Rotational levels of ⁷⁹Br³⁵Cl up to J = 80

For the ¹Σ⁺ state of ⁷⁹Br³⁵Cl, let ρ = r/(2.159 Å) > 0 be the scaled bond length and z = 1 − 1/ρ. At rotational quantum number J, in cm⁻¹,

H_J = 0.1492(−d²/dρ² + J(J + 1)/ρ²) + V, V = 319200z² − 454000z³ − 628000z⁴ − 1822000z⁵ + 32000000z⁶.

The constant B = 0.1492 belongs to the reduced mass 24.232 u. V was fitted to CCSD(T)/def2-TZVPP energies from 1.96 to 2.47 Å (rms error 2 cm⁻¹ about its unrounded minimum) and made to keep a single well outside that range; the rounded numbers define H_J.

Bound the lowest eigenvalue E(J) for J ≤ 80, and the rotational constant B₀ = 0.1492⟨1/ρ²⟩ of the J = 0 state. All claims are about this model, not about experiment.

Bounds, including the coefficients of linear ones, the range of B₀'s percentage change and any figure marked "at least", are rounded outwards (lower ones down, upper ones up). Gaps and percentages come from the printed numbers.

By Sturm's theorem V ≥ 240260(z − 0.00032)² − 0.1 for all z < 1. The right side is Kratzer's potential, 240260/ρ² − 480366.2/ρ + 240106.2. Its 1/ρ² term joins the centrifugal one, leaving a Coulomb problem at any J. With g = 240260/0.1492 = 1610321.72 and n = ½ + √(g + (J + ½)²),

E(J) ≥ 240260·0.99968²·(1 − g/n²) − 0.1.

At J = 0, n = 1269.484620 and E ≥ 189.0; at J = 80, n = 1272.035279 and E ≥ 1150.2. The curve 239000z², also under V and with its own g = 1601876.68, gives a lower bound β on the next level when n is raised by 1.

Trial functions ρ^p exp(−bρ) have rational moments. For J = 0 take p = 1459.1 and b = 1457, so that (2918.2 − k)⟨zᵏ⁺¹⟩ = (4.2 − 2k)⟨zᵏ⟩ + k⟨zᵏ⁻¹⟩ and ⟨z⟩ = 0.00144, ⟨z²⟩ = 0.000343880, ⟨z³⟩ = 1.01×10⁻⁶, ⟨z⁴⟩ = 3.53×10⁻⁷, ⟨z⁵⟩ = 9.27×10⁻¹⁰ and ⟨z⁶⟩ = 6.04×10⁻¹⁰. The kinetic energy is 0.1492·1457²/2917.2 = 108.573 and ⟨V⟩ = 109.766 − 0.459 − 0.222 − 0.002 + 0.019. The sum ε, rounded up below, is an upper bound, and with the variance σ² Temple's lower bound is ε − σ²/(β − ε).

J | Kratzer's bound | p | b | ε | σ² | β | Temple's bound
0 | 189.0 | 1459.1 | 1457 | 217.68 | 51.1 | 565.5 | 217.52
20 | 251.5 | 1458.4 | 1456 | 280.18 | 51.3 | 627.9 | 280.02
40 | 433.0 | 1457.2 | 1454 | 461.57 | 51.4 | 809.1 | 461.41
60 | 732.8 | 1454.6 | 1450 | 761.45 | 51.8 | 1108.4 | 761.29
80 | 1150.2 | 1451.5 | 1445 | 1179.13 | 52.2 | 1525 | 1178.97

At J = 80 the gap between the bounds, relative to the rotational energy 961.4, is 3.0% with Kratzer's curve (200 ms) and 0.017% with Temple's (50 ms, given β). Mixing in the powers ρ^(p−2) to ρ^(p+2) gives [1179.085818, 1179.085889], or 7.4×10⁻⁶% (4 ms, given β, p and b), and with ρ^(p−4) to ρ^(p+4) the gap is 1.0×10⁻⁷% (6 ms). Those nine functions give 217.637004 ≤ E(0) ≤ 217.637005, 280.131768 ≤ E(20) ≤ 280.131769, 461.523903 ≤ E(40) ≤ 461.523904, 761.402482 ≤ E(60) ≤ 761.402483 and 1179.085877 ≤ E(80) ≤ 1179.085878.

H_J is linear in λ = J(J + 1), so E is a minimum of linear functions and concave in λ. It lies above the chord from λ = 0 to 6480, and below the line given by the J = 0 trial function, whose ⟨1/ρ²⟩ is 2914²/(2918.2·2917.2). For all 81 values of J at once,

217.637 + 0.148371λ ≤ E(J) ≤ 217.68 + 0.148822λ.

At J = 40 (λ = 1640) this reads 460.96544 ≤ E ≤ 461.74808. The chord loses 0.56 there, against 29 for Kratzer's curve.

B₀ is the slope at λ = 0, so it lies between the slopes of the chords on either side. The operator is just as well defined for the unphysical λ = ±¼. Thirteen functions give E ≥ 217.5997982953 at λ = −¼, E ≤ 217.6370049228 at 0 and E ≥ 217.6742115412 at ¼, so 0.148826473 ≤ B₀ ≤ 0.148826510. Zero-point motion thus changes the rotational constant of ⁷⁹Br³⁵Cl by −0.2504% to −0.2503%. Dunham's first-order estimate, with ω = 2√(0.1492·319200) and a₁ = −454000/319200 − 2, is B + 3B²(1 + a₁)/ω = 0.14882937, too high by at least 2.8×10⁻⁶.

Concavity also makes the rigid rotor E(0) + B₀λ an upper bound. Its certified excess, beside the usual centrifugal estimate (0.1492²/319200)λ², is:

J | excess | estimate
20 | [0.012353, 0.012372] | 0.0123019
40 | [0.188515, 0.188579] | 0.187570
60 | [0.93941, 0.93955] | 0.93419
80 | [2.94667, 2.94692] | 2.9284

At J = 80 the estimate is too low by at least 0.018.

Gaps and ratios use the printed bounds unless stated. Intermediate decimals and uncertified values are each rounded from full precision.